A Delsarte–Yudin test of the axes through the 2-element subsets of 14 objects as a ground state of 1/r⁶ on ℝP¹²

N = 91 undirected axes in ℝ¹³ act as classical particles. Two at an angle θ have the distance r = sin θ. The energy E sums 1/r⁶ over all 4095 pairs, and E₀ is its minimum. The candidate is the axes through the vectors in ℝ¹⁴ with 2 entries 12 and 12 entries −2, normalized, in the hyperplane of zero sum.

Bounds are rounded outwards (lower ones down, upper ones up). Unlike other decimals, differences from a bound (also as percentages) use its printed value.

Each has squared length 336. Moving j of the positive entries, in C(2, j) C(12, j) ways, lowers the dot product by 196j, so the inner product of the unit vectors is 1 − (7/12)j. For axes these inner products are squared.

With t = cos²θ, a pair has f(t) = 1/(1 − t)³. The zonal polynomials of ℝP¹² are P₁ = (13t − 1)/12, P₂ = (85t² − 30t + 1)/56, P₃ = (2261t³ − 1615t² + 255t − 5)/896, … Decimals are calculated from unrounded values, and then rounded.
t | partners n | f | P₁ | P₂ | P₃
1/36 | 66 | 46656/42875 | −23/432 | 43/10368 | 5903/5971968
25/144 | 24 | 1.7719 | 181/1728 | −4877/165888 | 0.0027062
So E/N = ½ Σ n f = 57.173. The candidate's structure factors S_k = 1 + Σ n P_k are S₁ = 0, S₂ = 1309/2304, S₃ = 1.1302, so it's a 1-design. Any configuration's S_k are sums of squares, and for h = Σ c_k P_k,
2E/N = 91c₀ − h(1) + Σ n (f − h) + Σ_(k≥1) c_k S_k.
A bound needs h ≤ f and c₁, c₂, … ≥ 0.

Interpolating f at its own 1/36, 1/36, 25/144, 25/144 gives Newton coefficients 46656/42875, 3.3578, 9.1248, 19.435, and h = 1.394 + 6.8396 P₁ + 12.223 P₂ + 7.7018 P₃. It proves E₀/N ≥ 49.34, and misses the candidate by (c₂S₂ + c₃S₃)/2 ≈ 7.8.

With S₁ = 0 the 90 partners have the mean t = 1/15, so Jensen's inequality suggests a tangent there. At t = 1/15, f = 3375/2744 and f′ = 151875/38416, so the tangent is h = 158625/124852 + (455625/124852) P₁. The slack f − h = (225/38416)(t − 1/15)²(1291 − 1770t + 675t²)/(1 − t)³ is nonnegative on [0, 1). Hence E₀/N ≥ (91c₀ − h(1))/2 = (91 × 158625/124852 − 3375/686)/2, and
55.34 ≤ E₀/N ≤ 57.18.

These bounds differ by 1.84, which is 24% of the 7.80 saved over random positions. Of the slack, 21.6% comes from t = 1/36 and 78.4% from t = 25/144. The candidate is not a ground state: numerical descent reaches a verified E/N ≤ 55.76, which is below the candidate's E/N by 1.41, or 77% of the gap. So 55.34 ≤ E₀/N ≤ 55.76.